Bounds from closed walks for the mass-imbalanced Hubbard model on the two-leg ladder with flux π at n = 1

Spin-½ electrons move on an infinite one-dimensional lattice with sites A and B in each cell. Each cell's bonds, with the far end's cell offset in brackets, are of two types:
  α: A–A(1), with t↑ = 1, t↓ = 0.2; B–B(1), with t↑ = −1, t↓ = −0.2
  β (rungs): A–B, with t↑ = 1.5, t↓ = 0.3
Each site has three bonds.

  H = Σ_bonds [−t↑ T↑_ij − t↓ T↓_ij] + Σ_sites U d_i,

with T↑_ij = c†_i↑ c_j↑ + h.c., T↓_ij = c†_i↓ c_j↓ + h.c., n_i = n_i↑ + n_i↓ and d_i = n_i↑ n_i↓. Here U = 3. There is n = 1 electron per site, with any magnetization, and e is the ground-state energy per site. What do closed walks prove about e and ⟨d⟩?

Bounds are rounded outwards (lower ones down, upper ones up), and quadrature weights so that they add up to 1. Gaps come from the printed bounds, as does the percentage after “at least”, which is rounded down.

The Langer–Mattis bound. The lattice is bipartite, so averaging over particle–hole conjugation makes every ⟨n_iσ⟩ = ½. Then b_iσ = (2n_i,−σ − 1)c_iσ has {b, b†} = 1 and ⟨{c, b†}⟩ = 0, so c and b obey Pauli's principle as two orbitals would. Since d = (c†b + b†c)/4 + n_σ/2, H is quadratic in them apart from U/4 per site, and a level ε of the spin-up hopping matrix gives the block [[ε, 0.625], [0.625, 0]] for spin up and 0.2 times that for spin down, with U shared in the ratio of the hoppings. Filling the negative levels gives
  e ≥ 0.75 − avg √(0.36ε² + 0.5625),
where avg is the mean over that matrix's spectrum. Freezing the down spins on either sublattice, with equal probability, puts the up spins in a staggered potential ±1.5, so
  e ≤ 0.75 − avg √(0.25ε² + 0.5625).

At wave number k the levels solve ε² − 4.25 − 2 cos 2k = 0. Let w count the walks of j steps to each site, weighted by the product of their t. Then Σw², averaged over the start, is M_2j = avg ε^2j.
  From A (and likewise B), by j:
    1: 1.5 on B; 1 on A(−1), A(1). Σw² = 4.25.
    2: 4.25 on A; 1 on A(−2), A(2). Σw² = 20.0625.
    3: 6.375 on B; 5.25 on A(−1), A(1); 1.5 on B(−2), B(2); 1 on A(−3), A(3). Σw² ≈ 102.27.
    4: 20.0625 on A; 8.5 on A(−2), A(2); 1 on A(−4), A(4). Σw² ≈ 549.00.
Carried on to j = 6, this gives M_2 = 4.25, M_4 = 20.0625, M_6 ≈ 102.27, M_8 ≈ 549.00, M_10 ≈ 3049.4 and M_12 ≈ 17326. Numbers marked ≈ are rounded from exact fractions, which the later steps use.

In x = ε², the square root has negative even derivatives and positive odd ones. So Gauss's quadrature overestimates its mean, and Radau's, with an extra node at x = 0, underestimates it.
  One Gauss node, at M_2: e ≥ 0.75 − √(0.36 × 4.25 + 0.5625) ≥ −0.6966.
  One Radau node, at M_4/M_2 = 321/68 with weight M_2²/M_4 = 289/321: 0.75 − (32/321) × 0.75 − (289/321)√(0.25 × 321/68 + 0.5625) gives e ≤ −0.5132.
More nodes are zeros of the orthogonal polynomials P_(j+1) = εP_j − a_j P_(j−1), with a_j = 4.25, 8/17, 257/68, 68/257, 4097/1028, 1028/4097. An equation with ≈ has rounded coefficients, and the nodes solve the exact one. Each sum is of weight × square root, and its bound is certified from unrounded values.
  Gauss, to M_6: 16x² − 136x + 257 = 0 at 2.83579 and 5.66421; 0.50000 × 1.25833 + 0.50000 × 1.61295 ≈ 1.43564, so e ≥ −0.6857.
  Radau, to M_8: 4112x² − 36040x + 71185 = 0 at 3.00644 and 5.75815; 0.00719 × 0.75000 + 0.53303 × 1.14635 + 0.45978 × 1.41493 ≈ 1.26699, so e ≤ −0.5169.
  Gauss, to M_10: 64x³ − 816x² + 3276x − 4097 = 0 at 2.51795, 4.25000 and 5.98205; 0.33334 × 1.21201 + 0.33333 × 1.44655 + 0.33333 × 1.64804 ≈ 1.43553, so e ≥ −0.6856.
  Radau, to M_12: x³ − 13.001x² + 53.387x − 68.359 ≈ 0 at 2.57801, 4.40962 and 6.01328; 0.00046 × 0.75000 + 0.36067 × 1.09864 + 0.32522 × 1.29031 + 0.31365 × 1.43730 ≈ 1.26704, so e ≤ −0.5170.
Walks of 16, 24 or 32 steps give −0.6856 ≤ e ≤ −0.5170, in <0.1 s. By Radau's rule the lower formula is at most −0.6855.

Anderson's bound instead spreads one cell of H − μN over equivalent terms of an operator h on the sites A0 B0 A1 B1 A2 B2, numbered from 1, and takes its lowest level over all particle numbers. Symmetries may change signs of c, so within a type a hopping on a bond of opposite t counts with a minus sign. Sites are named by position, so B1 is site B of cell 1. The best weights, at μ = 1.5, round to
  h = −0.2(T↓_13 + T↓_35)/2 + 0.2(T↓_24 + T↓_46)/2 − 0.03(T↓_12 + T↓_56)/2 − 0.27 T↓_34 − (T↑_13 + T↑_35)/2 + (T↑_24 + T↑_46)/2 − 0.02(T↑_12 + T↑_56)/2 − 1.48 T↑_34 + 0.21(d_1 + d_5)/2 + 0.21(d_2 + d_6)/2 + 2.79 d_3 + 2.79 d_4 − 0.1(n_1 + n_5)/2 − 0.11(n_2 + n_6)/2 − 1.39 n_3 − 1.4 n_4.
With 0, 1, 2, … electrons the lowest levels are about 0.00, −3.04, −3.88, −4.18, −4.26, −4.308, −4.336, −4.308, −4.26, −4.18, −3.88, −3.04, 0.00. The proved minimum gives e ≥ [−4.3361 + 1.5 × 2]/2 ≥ −0.6681. A separate certificate, not shown, has less rounded coefficients, and its own minimum over all particle numbers gives −0.6680.
Below, U varies, and the best bounds' gap is relative to |upper bound|. The upper bound is the better of the frozen state and a staggered Fermi sea.
U | Langer–Mattis | cluster | upper bound | gap
0.75 | −1.0462 | −1.0613 | −1.0312 | 1.5%
1.5 | −0.9019 | −0.9090 | −0.8438 | 6.9%
3 | −0.6856 | −0.6680 | −0.5170 | 29%
6 | −0.4398 | −0.3916 | −0.3174 | 23%
12 | −0.2441 | −0.2005 | −0.1716 | 17%
The cluster is better at U = 3, 6 and 12. At large U the two formulas tend to −3.06/|U| and −2.125/|U|.

At U = 3, a matrix-product state of bond dimension 100 improves the upper bound to −0.6392, so at least 72% of the gap between the two 32-step bounds lies on the upper side. Thus −0.6680 ≤ e ≤ −0.6392. The lower bound comes from the separate certificate for the cluster. Since e is concave in U with slope ⟨d⟩, the chord to U = 6 gives ⟨d⟩ ≥ (−0.3916 + 0.6392)/3 ≥ 0.082, and that to U = 1.5 gives ⟨d⟩ ≤ (−0.6392 + 0.9019)/1.5 ≤ 0.176. Uncertified, the lower formula's slope is 0.117, and the best trial state has 0.135.